Testing whether energies add for a hindered plane rotor

(a) A plane rotor has H = −d²/dθ² + V with V = −(1/4) cos θ + 9 cos 3θ, on 2π-periodic functions and in units of its rotational constant. E₀ is its lowest energy. The ground state has no node, so work among states even in θ. With c = cos θ ∈ [−1, 1], V = 36c³ − 109c/4. Let e₁ and e₂ be the corresponding energies with V replaced by V₁ = −109c/4 and by V₂ = 36c³. Prove or refute the claim E₀ ≥ e₁ + e₂.
(b) As in (a), with V = −2 cos θ + 9 cos 3θ (which becomes 36c³ − 29c), V₁ = 36c³ and V₂ = −29c.

Bounds are rounded outwards (lower ones down, upper ones up). Percentages and bounds on e₁ + e₂ come from the rounded numbers as printed.

(a) Adding the two Hamiltonians counts the kinetic energy twice, so the claim is not automatic. For real W(θ), integrating ‖ψ′ + Wψ‖² by parts gives H = A†A + U, with A = d/dθ + W and U = V + W′ − W². As A†A ≥ 0, H ≥ inf U, and a number lies under U if the difference can be written with no negative term.

For V₁. Take ψ = 1 + c, so that ψ′ = −sin θ. Averaging over the normalized measure, ⟨cⁿ⁺²⟩/⟨cⁿ⟩ = (n + 1)/(n + 2) and odd moments vanish, so ⟨c²⟩ = 1/2. Then
  norm = ⟨c² + 2c + 1⟩ = 1/2 + 1 = 3/2
  kinetic = ⟨−c² + 1⟩ = −1/2 + 1 = 1/2
  potential = ⟨−109c³/4 − 109c²/2 − 109c/4⟩ = −109/4
and e₁ ≤ (1/2 − 109/4)/(3/2) = −107/6 < −17.83.

For V₂. Take ψ = 1 − 3c/2, so that ψ′ = (3/2) sin θ. Averaging over the normalized measure, ⟨cⁿ⁺²⟩/⟨cⁿ⟩ = (n + 1)/(n + 2) and odd moments vanish, so ⟨c²⟩ = 1/2 and ⟨c⁴⟩ = 3/8. Then
  norm = ⟨9c²/4 − 3c + 1⟩ = 9/8 + 1 = 17/8
  kinetic = ⟨−9c²/4 + 9/4⟩ = −9/8 + 9/4 = 9/8
  potential = ⟨81c⁵ − 108c⁴ + 36c³⟩ = −81/2
and e₂ ≤ (9/8 − 81/2)/(17/8) = −315/17 < −18.52.

For V. With W = ac² sin θ, U = a²c⁶ − a²c⁴ + (3a + 36)c³ − (2a + 109/4)c, and inf U is largest near a = −3.75. For W = −(9c²/2) sin θ,
  W′ = 9c − 27c³/2 and W² = 81c⁴/4 − 81c⁶/4
  U = 81c⁶/4 − 81c⁴/4 + 45c³/2 − 73c/4
  U + 323/36 = (c − 2/3)²[(c + 1)[(c + 1)[(81/4)(c − 1/3)² + 45/4] + 6] + 11/16] + 45c²/16 ≥ 0
so E₀ ≥ −323/36 > −8.98.

So e₁ + e₂ ≤ −36.35 < −8.98 ≤ E₀, and the claim is true here. Numerically (uncertified) e₁ ≈ −23.622, e₂ ≈ −29.109 and E₀ ≈ −3.480, so the sum is off by 872% of the zero-point energy (5.65).

(b) For V₁. Take ψ = 1 − c, so that ψ′ = sin θ. Averaging over the normalized measure, ⟨cⁿ⁺²⟩/⟨cⁿ⟩ = (n + 1)/(n + 2) and odd moments vanish, so ⟨c²⟩ = 1/2 and ⟨c⁴⟩ = 3/8. Then
  norm = ⟨c² − 2c + 1⟩ = 1/2 + 1 = 3/2
  kinetic = ⟨−c² + 1⟩ = −1/2 + 1 = 1/2
  potential = ⟨36c⁵ − 72c⁴ + 36c³⟩ = −27
and e₁ ≤ (1/2 − 27)/(3/2) = −53/3 < −17.66.

For V₂. Take ψ = 1 + c, so that ψ′ = −sin θ. Averaging over the normalized measure, ⟨cⁿ⁺²⟩/⟨cⁿ⟩ = (n + 1)/(n + 2) and odd moments vanish, so ⟨c²⟩ = 1/2. Then
  norm = ⟨c² + 2c + 1⟩ = 1/2 + 1 = 3/2
  kinetic = ⟨−c² + 1⟩ = −1/2 + 1 = 1/2
  potential = ⟨−29c³ − 58c² − 29c⟩ = −29
and e₂ ≤ (1/2 − 29)/(3/2) = −19.

For V. With W = ac² sin θ, U = a²c⁶ − a²c⁴ + (3a + 36)c³ − (2a + 29)c, and inf U is largest near a = −3.51. For W = −4c² sin θ,
  W′ = 8c − 12c³ and W² = 16c⁴ − 16c⁶
  U = 16c⁶ − 16c⁴ + 24c³ − 21c
  U + 9 = 16c⁶ − 16c⁴ + 24c³ − 21c + 9 = (c − 5/8)²[(c + 1)[(c + 1)[16(c − 3/8)² + 17/2] + 81/8] + 533/256] + c²/2 + (31c/1024 + 531/16384) ≥ 0
so E₀ ≥ −9.

So e₁ + e₂ ≤ −36.66 < −9.00 ≤ E₀, and the claim is true here. Numerically (uncertified) e₁ ≈ −29.109, e₂ ≈ −25.256 and E₀ ≈ −4.340, so the sum is off by 881% of the zero-point energy (5.68).